Boundary terms in a cluster bound for the Hubbard model with correlated hopping on a chain with four-rings and five sites per cell at n = 1

Spin-½ electrons move on an infinite one-dimensional lattice with sites A, B, C, D and E in each cell. Each cell's bonds, with the far end's cell offset in brackets, are of four types:
  α: A–C, B–D
  β: A–D
  γ: B–C
  δ: B–E, E–C(1)
Coordination numbers are 2 for A, D and E, and 3 for B and C.

  H = Σ_bonds [−t T_ij + κ(X_ij + X_ji)] + Σ_sites U d_i,

with T_ij = Σ_σ (c†_iσ c_jσ + h.c.), n_i = n_i↑ + n_i↓, d_i = n_i↑ n_i↓ and X_ij = Σ_σ (c†_iσ c_jσ + h.c.) n_i,−σ. Here t = 1, κ = 0.4 and U = 8. There is n = 1 electron per site, and e is the ground-state energy per site.

Take the cluster A0 B0 C0 D0 E0 C1, with sites numbered 1 to 6 in that order. Sites are named by position, so B1 is site B of cell 1. Which equalities between the means of equivalent operators raise its lower bound on e most, starting from equal weights?

Bounds are rounded outwards (lower ones down, upper ones up). Gaps and percentages come from the printed numbers.

Averaging a ground state over the lattice's symmetries keeps its energy and gives equivalent terms equal means. The equivalent sites are A ~ D and B ~ C. So if a cluster operator h has the same total coefficient, for each type of term, as one cell of H − μ Σ n_i, then 5e − 5μ = ⟨h⟩, which is at least the lowest level λ of h over all sectors of particle number and Sᶻ. Each bound has its own best μ, and a cluster's means refer to a mixture of the lowest states of h with the right density. The cluster has the bonds α 13 24, β 14, γ 23, δ 25 56. Equal weights give
  h = −(T_13 + T_14 + T_23 + T_24 + T_25 + T_56) + 8(d_1 + d_4 + d_5) + (16/3)(d_2 + d_3 + d_6) + 0.4(X_13 + X_14 + X_23 + X_24 + X_25 + X_31 + X_32 + X_41 + X_42 + X_52 + X_56 + X_65) − μ[(n_1 + n_4 + n_5) + (2/3)(n_2 + n_3 + n_6)],
and e ≥ −0.17946 at μ ≈ 4.02. The largest sector has 400 states. Some of the means that should agree are (uncertified)
  T_13 0.462, T_24 0.440;
  T_25 0.316, T_56 0.645;
  X_25 0.155, X_65 0.327;
  X_52 0.157, X_56 0.320.

Upper bounds come from trial states. Uncorrelated sites, filled at random so as to minimize just the on-site terms, have energy 0. A Hartree–Fock state in a doubled cell (local spins up to 0.49, hardly any net spin) gives e ≤ −0.10669. Matrix-product states of bond dimension 16, 40 and 100 give e ≤ −0.13592, −0.13794 and −0.13806. A gap is the distance from a lower bound to −0.13806, relative to the energy 0.13806 gained over the uncorrelated sites.

If operators F and G are equivalent in the lattice, a multiple of F − G may be added to h, and the best one forces ⟨F⟩ = ⟨G⟩. We write S_i for the spin at i, Y_ij = Σ_σ (c†_iσ c_jσ + h.c.)(n_i,−σ − n_j,−σ)² and S_ij = ½ c†_i σ c_j + h.c. (σ being the Pauli matrices). For the five types of operator whose means disagree most, among simple ones on up to three orbitals, imposing just the most violated relation gives
  S_2·S_5 − S_5·S_6, with mean 0.472: e ≥ −0.17254;
  n_6 S_2·S_5 − n_2 S_5·S_6, with mean 0.471: e ≥ −0.17256;
  Y_56 − Y_25, with mean 0.343: e ≥ −0.17547;
  T_56 − T_25, with mean 0.329: e ≥ −0.17572;
  n_2 T_56 − n_6 T_25, with mean 0.326: e ≥ −0.17579.
Each step below makes such trials and keeps the best, reoptimizing all coefficients. An arrow is a translation, and ~ another symmetry.
step | F | G | their sites | ⟨F⟩, ⟨G⟩ before | both after | lower bound | its rise as a share of the starting gap
1 | S_2·S_5 | S_5·S_6 | B0 E0 ~ E0 C1 | −0.197, −0.669 | −0.463 | −0.17254 | 17%
2 | n_1 S_2·S_4 | n_4 S_1·S_3 | A0 B0 D0 ~ D0 A0 C0 | −0.321, −0.477 | −0.344 | −0.16977 | 6.7%
3 | n_5 d_2 | n_5 d_6 | E0 B0 ~ E0 C1 | 0.020, 0.001 | 0.009 | −0.16229 | 18%
4 | X_32 | X_23 | C0 B0 ~ B0 C0 | 0.246, 0.157 | 0.188 | −0.16111 | 2.9%
5 | X_31 | X_24 | C0 A0 ~ B0 D0 | 0.211, 0.139 | 0.165 | −0.16022 | 2.1%
6 | n_6 | n_2 | C1 ~ B0 | 1.018, 0.992 | 1.008 | −0.15699 | 7.8%
7 | S_2·S_56 | S_6·S_25 | B0 E0 C1 ~ C1 B0 E0 | 0.005, −0.028 | −0.006 | −0.15531 | 4.1%
8 | Y_13 | Y_24 | A0 C0 ~ B0 D0 | 0.368, 0.318 | 0.337 | −0.15489 | 1.0%
9 | n_1 d_2 | n_4 d_3 | A0 B0 ~ D0 C0 | 0.025, 0.012 | 0.019 | −0.15012 | 12%
10 | X_56 | X_52 | E0 C1 ~ E0 B0 | 0.272, 0.212 | 0.235 | −0.14924 | 2.1%
11 | n_3 n_4 | n_1 n_2 | C0 D0 ~ A0 B0 | 1.007, 0.995 | 1.001 | −0.14854 | 1.7%
12 | X_14 | X_41 | A0 D0 ~ D0 A0 | 0.265, 0.205 | 0.232 | −0.14682 | 4.2%

At step 3 the largest mismatch, 0.021 between Y_56 and Y_25, would have gained 0.00002, against 0.00748 for the one kept. Steps 1, 2, 3, 7, 8, 9 and 11 bring in operators that h did not contain. Rounded to three decimals, the final certificate, at μ = 3.326, adds to h
  0.087(S_2·S_5 − S_5·S_6) + 0.05(n_1 S_2·S_4 − n_4 S_1·S_3) + 4.952(n_5 d_2 − n_5 d_6) + 0.129(X_32 − X_23) − 0.148(X_31 − X_24) + 1.935(n_6 − n_2) + 0.054(S_2·S_56 − S_6·S_25) + 0.343(Y_13 − Y_24) + 4.687(n_1 d_2 − n_4 d_3) + 0.194(X_56 − X_52) + 1.825(n_3 n_4 − n_1 n_2) + 0.254(X_14 − X_41).
With 0, 1, 2, … electrons the lowest levels are about 0.00, −5.66, −10.96, −14.53, −17.23, −17.364, −17.364, −17.364, −17.318, −16.99, −14.05, −10.08, 6.74. The proved minimum gives e ≥ [−17.36407 + 3.326 × 5]/5 ≥ −0.14682.

Optimizing the weights of H's terms imposes 14 relations and gives −0.14637. Whole families, with P_ij = c†_i↑ c†_i↓ c_j↓ c_j↑ + h.c. and R_kij = c†_k↑ c†_k↓ (c_i↓ c_j↑ + c_j↓ c_i↑) + h.c., add to that:
family | more relations | lower bound | share of that gap closed
+ Y_ij | 3 | −0.14588 | 5.9%
+ S_k·S_ij | 7 | −0.14588 | 5.9%
+ n_k S_i·S_j | 7 | −0.14606 | 3.7%
+ S_i·S_j | 3 | −0.14606 | 3.7%
+ d_k T_ij | 7 | −0.14613 | 2.9%
+ d_k S_i·S_j | 7 | −0.14614 | 2.8%
+ P_ij | 3 | −0.14614 | 2.8%
+ n_i n_j | 3 | −0.14615 | 2.6%
+ n_i d_j | 9 | −0.14618 | 2.3%
+ X_ij | 3 | −0.14627 | 1.2%
+ n_k n_i n_j | 2 | −0.14628 | 1.1%
+ R_kij | 7 | −0.14630 | 0.8%
+ n_k T_ij | 7 | −0.14634 | 0.4%
+ the families on up to two orbitals together | 28 | −0.14546 | 11%
+ the families on up to three orbitals together | 72 | −0.14518 | 14%
The first eight families' largest mismatches at the optimized weights are Y_13 0.348 against Y_24 0.334; S_3·S_12 0.020 against S_2·S_34 −0.015; n_6 S_2·S_5 −0.426 against n_2 S_5·S_6 −0.491; S_2·S_5 −0.426 against S_5·S_6 −0.491; d_1 T_24 0.003 against d_4 T_13 0.0004; d_3 S_2·S_4 −0.004 against d_2 S_1·S_3 −0.006; P_25 0.016 against P_56 0.015; n_5 n_6 0.985 against n_2 n_5 0.984.
The families T_ij and d_i d_j, with four relations in all, gain next to nothing alone and have no row. The last row took 12 s from a warm start, and the twelve chosen relations reach 95% of its gain over their starting point.

The gap 0.00712 of the best bound splits among the terms of H by the difference of their uncertified means:
term | coefficient per site | mean in the bound | in the best trial state | part of the gap
d_i on A and D | 3.2 | 0.01450 | 0.01446 | −0.0001
d_i on B and C | 3.2 | 0.02004 | 0.01877 | −0.0041
d_i on E | 1.6 | 0.01719 | 0.01422 | −0.0048
T_ij on α bonds | −0.4 | 0.33053 | 0.35093 | −0.0082
X_ij on α bonds with i on A and D | 0.16 | 0.16619 | 0.17657 | 0.0017
X_ij on α bonds with i on B and C | 0.16 | 0.16343 | 0.17388 | 0.0017
T_ij on β bonds | −0.2 | 0.46433 | 0.43990 | 0.0049
X_ij on β bonds | 0.16 | 0.23259 | 0.22023 | −0.0020
T_ij on γ bonds | −0.2 | 0.35754 | 0.32755 | 0.0060
X_ij on γ bonds | 0.16 | 0.17829 | 0.16339 | −0.0024
T_ij on δ bonds | −0.4 | 0.43817 | 0.37804 | 0.0241
X_ij on δ bonds with i on B and C | 0.16 | 0.21749 | 0.18774 | −0.0048
X_ij on δ bonds with i on E | 0.16 | 0.22101 | 0.19015 | −0.0049

Result: −0.14518 ≤ e ≤ −0.13806, a gap of 5.2%. The lower bound comes from adding the families on up to three orbitals together, by a separate certificate that is not shown. The best mean-field energy found, −0.10669, is too high by 0.03137 to 0.03849.